Slicing a valley into transverse oscillators

(a) A particle in two dimensions has H = −∇² + V with V = 4x⁴ + (x²/2 + 2)²y² (ħ²/2m = 1). E₀ is its lowest energy. Bound E₀ from below by solving for y at fixed x, and from above by a trial state.
(b) As in (a), with V = 4x⁴ + (x² + 2)²y².

Bounds are rounded outwards (lower ones down, upper ones up). Gaps and percentages come from the rounded numbers as printed.

(a) At fixed x the y oscillator has energy at least x²/2 + 2. So E₀ is at least the lowest level of a particle on the line, for which now V = 4x⁴ + x²/2 + 2. Its ground state is even, so work on x > 0. For real W(x), integrating ‖ψ′ + Wψ‖² by parts gives H = A†A + U, with A = d/dx + W and U = V + W′ − W² (W(0) = 0 leaves no boundary term). As A†A ≥ 0, E₀ ≥ inf U, and a number lies under U if the difference can be written with no negative term.

With W = ax, U = 4x⁴ + (1/2 − a²)x² + a + 2, and inf U is largest near a = 1.69. For W = 3x/2,
  W′ = 3/2 and W² = 9x²/4
  U = 4x⁴ − 7x²/4 + 7/2
  U − 847/256 = 4x⁴ − 7x²/4 + 49/256 = 4(x² − 7/32)² ≥ 0
so E₀ ≥ 847/256 > 3.308.

With W = bx² + ax, U = (4 − b²)x⁴ − 2abx³ + (1/2 − a²)x² + 2bx + a + 2, and inf U is largest near a = 1.62 and b = 0.666. For W = 4x²/5 + 8x/5,
  W′ = 8x/5 + 8/5 and W² = 16x⁴/25 + 64x³/25 + 64x²/25
  U = 84x⁴/25 − 64x³/25 − 103x²/50 + 8x/5 + 18/5
  U − 18/5 = 84x⁴/25 − 64x³/25 − 103x²/50 + 8x/5 = x(x − 3/4)²(84x/25 + 539/260) + (529/1300)x(x − 95/92)² ≥ 0
so E₀ ≥ 18/5 = 3.6.

Upper bound, in the plane. Under ψ², let x and y be independent Gaussians with variances α and β, and means 0. The Gaussian has ⟨H⟩ = 1/(4α) + 1/(4β) + 12α² + β(3α²/4 + 2α + 4), and α = 1/5 and β = 1/4 give E₀ ≤ 5/4 + 1 + 12/25 + 443/400 = 307/80 < 3.838.

So 3.600 ≤ E₀ ≤ 3.838, a gap of 6.3% of the zero-point energy. Numerically (uncertified) E₀ ≈ 3.7977. On the same scale the lower bounds 3.308 and 3.600 miss it by 13% and 5.2%, and the upper by 1.1%. The problem on the line has its level near 3.7952, so slicing causes 1.3% of the best lower bound's miss.

(b) At fixed x the y oscillator has energy at least x² + 2. So E₀ is at least the lowest level of a particle on the line, for which now V = 4x⁴ + x² + 2.

With W = ax, U = 4x⁴ + (1 − a²)x² + a + 2, and inf U is largest near a = 1.80. For W = 2x,
  W′ = 2 and W² = 4x²
  U = 4x⁴ − 3x² + 4
  U − 55/16 = 4x⁴ − 3x² + 9/16 = 4(x² − 3/8)² ≥ 0
so E₀ ≥ 55/16 > 3.437.

With W = bx² + ax, U = (4 − b²)x⁴ − 2abx³ + (1 − a²)x² + 2bx + a + 2, and inf U is largest near a = 1.74 and b = 0.627. For W = 7x²/12 + 7x/4,
  W′ = 7x/6 + 7/4 and W² = 49x⁴/144 + 49x³/24 + 49x²/16
  U = 527x⁴/144 − 49x³/24 − 33x²/16 + 7x/6 + 15/4
  U − 2413/648 = (x − 2/3)²(527x²/144 + 613x/216 + 61/1296) + (31/648)(x − 1/3)² ≥ 0
so E₀ ≥ 2413/648 > 3.723.

Upper bound, in the plane. The Gaussian has ⟨H⟩ = 1/(4α) + 1/(4β) + 12α² + β(3α² + 4α + 4), and α = 5/24 and β = 5/24 give E₀ ≤ 6/5 + 6/5 + 25/48 + 4765/4608 = 91121/23040 < 3.955.

So 3.723 ≤ E₀ ≤ 3.955, a gap of 5.9% of the zero-point energy. Numerically (uncertified) E₀ ≈ 3.9117. On the same scale the lower bounds 3.437 and 3.723 miss it by 12% and 4.8%, and the upper by 1.1%. The problem on the line has its level near 3.9031, so slicing causes 4.6% of the best lower bound's miss.